Quantum Max Cut on a graph with 7 vertices and 11 edges

On 7 qubits, hᵢⱼ = (1 − SWAPᵢⱼ)/2 projects on a singlet. Bound the top eigenvalue λ of Σ hᵢⱼ over the 11 edges 1–2, 1–4, 2–3, 3–4, 3–5, 3–7, 4–5, 4–7, 5–6, 5–7, 6–7.

Bounds are rounded outwards (lower ones down, upper ones up). Percentages come from the printed bounds, and the share of λ that the matching achieves is rounded down.

Any state's score bounds λ from below. A maximum cut, {1,3,6,7} | {2,4,5}, misses 3–7, 4–5, 6–7, and scores 8/2 as a product state. Singlets on the matching 1–4, 3–7, 5–6 leave 1/4 on the other edges, and score 3 + 8/4 = 5.

From above, a star of d edges has Σh ≤ (d+1)/2, so the positive parts of 2⟨h⟩ − 1 form a fractional matching. Its dual, yᵢ + yⱼ ≥ 1 with y = 1/2 on every vertex, gives λ ≤ (11 + 3.5)/2 = 7.25.

Squares of Hermitian operators are nonnegative, and expand by h² = h and {hᵢⱼ, hᵢₖ} = (hᵢⱼ + hᵢₖ − hⱼₖ)/2. Images are under the 4 symmetries generated by (5 7) and (1 2)(3 4).
  (3 − 2(h₁₂ + h₁₄))² = 9 − 6(h₁₂ + h₁₄) − 2h₂₄, weight 17, 2 images
  (9 − 4(h₁₄ + h₄₅ + h₄₇) − 3h₃₄)² = 81 − 34(h₁₄ + h₄₅ + h₄₇) − 27h₃₄ − 6(h₁₃ + h₃₅ + h₃₇) − 8(h₁₅ + h₁₇ + h₅₇), weight 3, 2 images
  (2 − (h₃₅ + h₄₅ + h₅₆ + h₅₇))² = 4 − 1.5(h₃₅ + h₄₅ + h₅₆ + h₅₇) − 0.5(h₃₄ + h₃₆ + h₃₇ + h₄₆ + h₄₇ + h₆₇), weight 42, 2 images
  (3 − 2(h₅₆ + h₅₇ + h₆₇))² = 9 − 6(h₅₆ + h₅₇ + h₆₇), weight 20
The weighted sum is ≥ 0, with constant 2×17×9 + 2×3×81 + 2×42×4 + 20×9 = 1308. Dropping non-edges, each coefficient of −h should reach 204:
  1–2: 2×17×6 = 204
  1–4, 2–3: 17×6 + 3×34 = 204
  3–4: 2×3×27 + 2×42×0.5 = 204
  3–5, 3–7, 4–5, 4–7: 3×6 + 3×34 + 42×1.5 + 42×0.5 = 204
  5–6, 6–7: 42×1.5 + 42×0.5 + 20×6 = 204
  5–7: 2×3×8 + 2×42×1.5 + 20×6 = 294
So λ ≤ 1308/204 < 6.4118.

Diagonalization certifies 5.73276 ≤ λ ≤ 5.73277. Measured from the lower end, the stars are 26% off and these squares 12%. At level k of a hierarchy, a semidefinite program finds the best sum of squares of degree-k polynomials in Paulis or swaps:
  Pauli level 1 (10 moments): λ ≤ 7.5726, 32% off
  swap level 1 (47 moments): λ ≤ 5.9799, 4.3% off
  Pauli level 2 (47 moments): λ ≤ 5.8871, 2.7% off
  swap level 2 (81 moments, 0.4 s): λ ≤ 5.73277, <0.001% off

Uncertified ⟨h⟩ at swap level 1 (in brackets, the top eigenstate), for one edge of each symmetry class: 0.68 (0.49) on 1–2, 0.70 (0.82) on 1–4, 0.34 (0.49) on 3–4, 0.52 (0.41) on 3–5, 0.72 (0.74) on 5–6, 0.02 (0.00) on 5–7. The relaxation puts 7.782 on the 21 pairs within {1…7}, where a total spin ≥ 1/2 allows (7 − 1)(7 + 3)/8 = 7.5. That constraint alone gives 5.8264, closing 62% of the gap.

Total spin 7/2 scores 0. For each lower total spin S, the top eigenvalue, and its bound from swap level 1 with ⟨hS²⟩ = S(S+1)⟨h⟩ imposed:
  S = 5/2, irrep [6,1], dimension 7 − 1 = 6: x/2 ≈ 2.707, where x² − 8x + 14 = 0; bound 2.751
  S = 3/2, irrep [5,2], dimension 21 − 7 = 14: x/2 ≈ 4.543, where x⁴ − 22x³ + 163x² − 462x + 428 = 0; bound 4.701
  S = 1/2, irrep [4,3], dimension 35 − 21 = 14: x/2 ≈ 5.733, where x⁴ − 30x³ + 319x² − 1412x + 2190 = 0; bound 5.820
Only S = 1/2 has a bound reaching λ.

By the printed squares alone, the matching achieves 5/6.4118 ≥ 77.9% of λ.